Ground-state bootstrap of four planar rotors with nematic coupling

The angles φⱼ have period 2π, and nⱼ = −i ∂/∂φⱼ has no cut-off. H = n₁² + 0.5n₂² + n₃² + 0.5n₄² + V, with
  V = −cos 2φ₁ − cos 2φ₂ − cos 2φ₃ − cos 2φ₄ − 4 cos(2φ₁ − 2φ₄) − 4 cos(2φ₁ − 2φ₃) − 4 cos(2φ₁ − 2φ₂).
Bound the ground energy E₀ on both sides.

Bounds are rounded outwards (lower ones down, upper ones up). Gaps and growth factors come from the printed numbers.

The ground state is invariant under φ₄ → φ₄ + π, φ₃ → φ₃ + π, φ₂ → φ₂ + π, φ₁ → φ₁ + π, (φ₁, φ₂, φ₃, φ₄) → (−φ₁, −φ₂, −φ₃, −φ₄) and (φ₂, φ₄) → (φ₄, φ₂). For an angle θ, write i[H, θ] = 2κm with [θ, m] = i, and V′ = i[m, V]. The stationarity of m sin tθ is the recursion 2κt⟨m cos tθ m⟩ = ⟨V′ sin tθ⟩ − ½κt³⟨cos tθ⟩. For instance, at t = 1:
  θ = 2φ₁: κ = 4, m = 0.5n₁, V′ = sin 2φ₁ + 4 sin(2φ₁ − 2φ₄) + 4 sin(2φ₁ − 2φ₃) + 4 sin(2φ₁ − 2φ₂)
    ⟨m cos θ m⟩ = (1 − 4⟨cos 2φ₁⟩ + 4⟨cos 2φ₂⟩ + 4⟨cos 2φ₃⟩ + 4⟨cos 2φ₄⟩ − ⟨cos 4φ₁⟩ − 4⟨cos(4φ₁ − 2φ₄)⟩ − 4⟨cos(4φ₁ − 2φ₃)⟩ − 4⟨cos(4φ₁ − 2φ₂)⟩)/16
  θ = 2φ₁ − 2φ₄: κ = 6, m = (2n₁ − n₄)/6, V′ = (2 sin 2φ₁ − sin 2φ₄ + 12 sin(2φ₁ − 2φ₄) + 8 sin(2φ₁ − 2φ₃) + 8 sin(2φ₁ − 2φ₂))/3
    ⟨m cos θ m⟩ = (12 + ⟨cos 2φ₁⟩ + 2⟨cos 2φ₄⟩ − 18⟨cos(2φ₁ − 2φ₄)⟩ + 8⟨cos(2φ₂ − 2φ₄)⟩ + 8⟨cos(2φ₃ − 2φ₄)⟩ − 2⟨cos(4φ₁ − 2φ₄)⟩ − ⟨cos(2φ₁ − 4φ₄)⟩ − 12⟨cos(4φ₁ − 4φ₄)⟩ − 8⟨cos(4φ₁ − 2φ₃ − 2φ₄)⟩ − 8⟨cos(4φ₁ − 2φ₂ − 2φ₄)⟩)/72

For a real periodic F, H is the local energy ε = (H exp F)/exp F plus a positive form in the operators ∂ⱼ − ∂ⱼF. Take
  F = 0.3 cos 2φ₁ + 0.4 cos 2φ₂ + 0.3 cos 2φ₃ + 0.4 cos 2φ₄ + 0.25 cos(2φ₁ − 2φ₄) + 0.31 cos(2φ₁ − 2φ₃) + 0.25 cos(2φ₁ − 2φ₂)
  ∂₁F = −0.6 sin 2φ₁ − 0.5 sin(2φ₁ − 2φ₄) − 0.62 sin(2φ₁ − 2φ₃) − 0.5 sin(2φ₁ − 2φ₂)
  ∂₂F = −0.8 sin 2φ₂ + 0.5 sin(2φ₁ − 2φ₂)
  ∂₃F = −0.6 sin 2φ₃ + 0.62 sin(2φ₁ − 2φ₃)
  ∂₄F = −0.8 sin 2φ₄ + 0.5 sin(2φ₁ − 2φ₄)
  ε = −1.4394 − 0.572 cos 2φ₁ − 0.5 cos 2φ₂ − 0.172 cos 2φ₃ − 0.5 cos 2φ₄ + 0.18 cos 4φ₁ − 2.5 cos(2φ₁ − 2φ₄) − 1.52 cos(2φ₁ − 2φ₃) − 2.5 cos(2φ₁ − 2φ₂) + 0.16 cos 4φ₂ − 0.25 cos(2φ₂ − 2φ₄) − 0.31 cos(2φ₂ − 2φ₃) + 0.18 cos 4φ₃ − 0.31 cos(2φ₃ − 2φ₄) + 0.16 cos 4φ₄ + 0.3 cos(4φ₁ − 2φ₄) + 0.372 cos(4φ₁ − 2φ₃) + 0.3 cos(4φ₁ − 2φ₂) + 0.2 cos(2φ₁ − 4φ₄) + 0.372 cos(2φ₁ − 4φ₃) + 0.2 cos(2φ₁ − 4φ₂) + 0.1875 cos(4φ₁ − 4φ₄) + 0.31 cos(4φ₁ − 2φ₃ − 2φ₄) + 0.3844 cos(4φ₁ − 4φ₃) + 0.25 cos(4φ₁ − 2φ₂ − 2φ₄) + 0.31 cos(4φ₁ − 2φ₂ − 2φ₃) + 0.1875 cos(4φ₁ − 4φ₂)
A sum of squares proves ε ≥ −8.1, so E₀ ≥ −8.1.

At level L, an operator O combines products of up to L of V's exponentials, and of up to L − 1 with one nⱼ. Every state has ⟨O†O⟩ ≥ 0, and the ground state is stationary and has ⟨O†[H, O]⟩ ≥ 0 too. The least and greatest ⟨H⟩ that they allow bound E₀, by exactly checked semidefinite duals. The gap is from the lower bound to the best trial energy, relative to the energy gained from V, −E₀ ≈ 5.49.

L | operators | lower, from ⟨O†O⟩ alone | lower | upper | gap | seconds
1 | 19 | −6.96 | −6.52 | none | 0.19 | 0.3
2 | 143 | −5.65 | −5.525 | −1.55 | 0.0058 | 88

Trial states give E₀ ≤ −4.83 (a product state) and E₀ ≤ −5.493 (all |nⱼ| ≤ 9). With constraints left out at level 2:

restriction | lower | distance from the best trial energy grows by
no product of two exponentials | −5.70 | ×6.5
no new operator uses 2φ₁ − 2φ₃ | −5.585 | ×2.9
no new operator uses 2φ₃ | −5.559 | ×2.1

The constraints bound other means too. The last two columns are uncertified.

mean of | certified at level 2, with ⟨H⟩ ≤ the trial energy | an optimum of ⟨O†O⟩ ≥ 0 at level 1 | product state
cos(2φ₁ − 2φ₂) | [0.611, 0.639] | 0.65 | 0.57
cos(2φ₁ − 2φ₃) | [0.507, 0.570] | 0.59 | 0.47

Second-order perturbation theory gives −4.42, which is provably too high. The harmonic approximation min V + ½Σω, with min V ≈ −16 and ω ≈ 2.29, 4.47, 5.76, 11.21, gives −4.135, which is provably too high.